Bound states of a network with seven attractive vertices and three leads

The wires are AB, AI, BC, DE, DF, EH, EJ, FG, FI, HJ, KM of length 1; AL, BD, HK, JL of length 2. Half-infinite leads start at C, F and L. A continuous ψ has the energy ∫ψ′² + Σαψ(vertex)², with α = −1 at B, C, F, H, I, J and K; α = 0 at D, E and L; α = 2 at A, G and M. Count the levels λ = −κ² below the continuum, and bound them.

Bounds on λ and κ are rounded outwards (lower ones down, upper ones up), and for the supersolution κ coth κℓ is rounded down and κ/sinh κℓ up. Percentages and factors come from the printed bounds, and are rounded up.

For given vertex values, named after the vertices, the least energy is approached with ψ linear on the wires and nearly constant on the leads:

9A²/2 + 3B²/2 + 5D²/2 + 3E² + 2F² + 3G² + 3H²/2 + I² + 3J²/2 + K²/2 + L² + 3M² − 2AB − 2AI − AL − 2BC − BD − 2DE − 2DF − 2EH − 2EJ − 2FG − 2FI − 2HJ − HK − JL − 2KM
= 3(G − F/3)² + 3(M − K/3)² + (1/6)(K − 3H)² + (5/3)(F − 3D/5 − 3I/5)² + (2/5)(I − 5A/2 − 3D/2)² + (L − A/2 − J/2)² + (7/4)(A − 4B/7 − 6D/7 − J/7)² + (13/14)(B − 14C/13 − 19D/13 − 2J/13)² − (14/13)(C + 19D/14 + J/7)² − (2/7)(D + 7E/2 + 3J/4)² + (13/2)(E − 2H/13 − J/26)² − (2/13)(H + 27J/4)² + (67/8)J².

With three negative squares, there are exactly three negative levels.

Cutting every wire at its midpoint lowers all levels, and forcing ψ = 0 at a vertex's neighbours raises the lowest. Either way, each attractive vertex is left at the centre of a star, whose κ solves one equation.

vertex | cut star | pinned star
B, H, J | κ[2 tanh(κ/2) + tanh(κ)] = 1, κ ≤ 0.745 | unbound: Σ1/ℓ = 5/2 ≥ 1
C | κ[1 + tanh(κ/2)] = 1, κ ≤ 0.739 | unbound: Σ1/ℓ = 1 ≥ 1
F | κ[1 + 3 tanh(κ/2)] = 1, κ ≤ 0.553 | unbound: Σ1/ℓ = 3 ≥ 1
I | κ[2 tanh(κ/2)] = 1, κ ≤ 1.044 | unbound: Σ1/ℓ = 2 ≥ 1
K | κ[tanh(κ/2) + tanh(κ)] = 1, κ ≤ 0.888 | unbound: Σ1/ℓ = 3/2 ≥ 1

So λ₁ ≥ −1.09. No pinned star binds, though the network does.

For given vertex values, the least energy plus κ²∫ψ² is a quadratic form. Its matrix Q has the diagonal α + κ×(leads) + Σκ coth κℓ and the off-diagonals −κ/sinh κℓ. At κ = 0.56, (κ coth κℓ, κ/sinh κℓ) is (1.102, 0.950) for ℓ = 1; (0.693, 0.409) for ℓ = 2. Rounded down and applied to (13, 39, 56, 20, 27, 16, 5, 38, 23, 35, 32, 11, 10), Q gives

A: 4.897×13 − 0.950×(39 + 23) − 0.409×11 = 0.262
B: 1.897×39 − 0.950×(13 + 56) − 0.409×20 = 0.253
C: 0.662×56 − 0.950×39 = 0.022
D: 2.897×20 − 0.409×39 − 0.950×(27 + 16) = 1.139
E: 3.306×27 − 0.950×(20 + 38 + 35) = 0.912
F: 2.866×16 − 0.950×(20 + 5 + 23) = 0.256
G: 3.102×5 − 0.950×16 = 0.31
H: 1.897×38 − 0.950×(27 + 35) − 0.409×32 = 0.098
I: 1.204×23 − 0.950×(13 + 16) = 0.142
J: 1.897×35 − 0.950×(27 + 38) − 0.409×11 = 0.146
K: 0.795×32 − 0.409×38 − 0.950×10 = 0.398
L: 1.946×11 − 0.409×(13 + 35) = 1.774
M: 3.102×10 − 0.950×32 = 0.62

Such a positive vector with no negative row (a supersolution) makes Q positive semidefinite, so λ₁ ≥ −0.3136. In general Q has one negative pivot for each level below −κ². Take the pivots from A to M.

At κ = 0.553 they are 4.89, 1.70, 0.122, 2.36, 2.92, 2.42, 2.73, 1.57, 0.348, 0.466, 0.427, 0.846, 0.053, and at 0.552 the negative one is M's −0.17, so −0.3059 ≤ λ₁ ≤ −0.3047.
At κ = 0.492 they are 4.81, 1.62, 0.0012, −51.5, 3.26, 2.75, 2.74, 1.53, 1.38, 0.470, 0.342, 1.36, 0.0026, and at 0.491 the negative ones are C's −0.00078 and M's −0.087, so −0.24207 ≤ λ₂ ≤ −0.24108.
At κ = 0.0406 they are 4.50, 1.28, −0.740, 2.51, 2.60, 1.58, 2.37, 1.10, −0.028, 2.05, 0.380, 1.10, 0.0011, and at 0.0405 the negative ones are C's −0.74, I's −0.028 and M's −0.0032, so −0.0016484 ≤ λ₃ ≤ −0.0016402.

Against those upper bounds, κ² of the deepest cut stars overstates the binding energies by at most a factor of 3.6, a factor of 3.3 and a factor of 339, and the supersolution, with κ set just above the numerical ground state's, overstates the first by at most 3.0%.

With R the inverse of the zero-energy form's matrix, changing one α by −1/Rᵥᵥ makes that form singular, and a level passes through zero.

vertex | α | Rᵥᵥ | the count becomes
A | 2 | −84/67 | 2 for α ≥ 235/84 ≈ 2.80
B | −1 | 0 | 3 for every α
C | −1 | −374/67 | 2 for α ≥ −307/374 ≈ −0.821
D | 0 | −174/67 | 2 for α ≥ 67/174 ≈ 0.385
E | 0 | 8/67 | 4 for α < −67/8 ≈ −8.38
F | −1 | −16.97 | 2 for α ≥ about −0.941
G | 2 | −104/67 | 2 for α ≥ 275/104 ≈ 2.64
H | −1 | −71/67 | 2 for α ≥ −4/71 ≈ −0.0563
I | −1 | −27.52 | 2 for α ≥ about −0.964
J | −1 | 8/67 | 4 for α < −75/8 ≈ −9.38
K | −1 | −237/67 | 2 for α ≥ −170/237 ≈ −0.717
L | 0 | 58/67 | 4 for α < −67/58 ≈ −1.16
M | 2 | −4/67 | 2 for α ≥ 75/4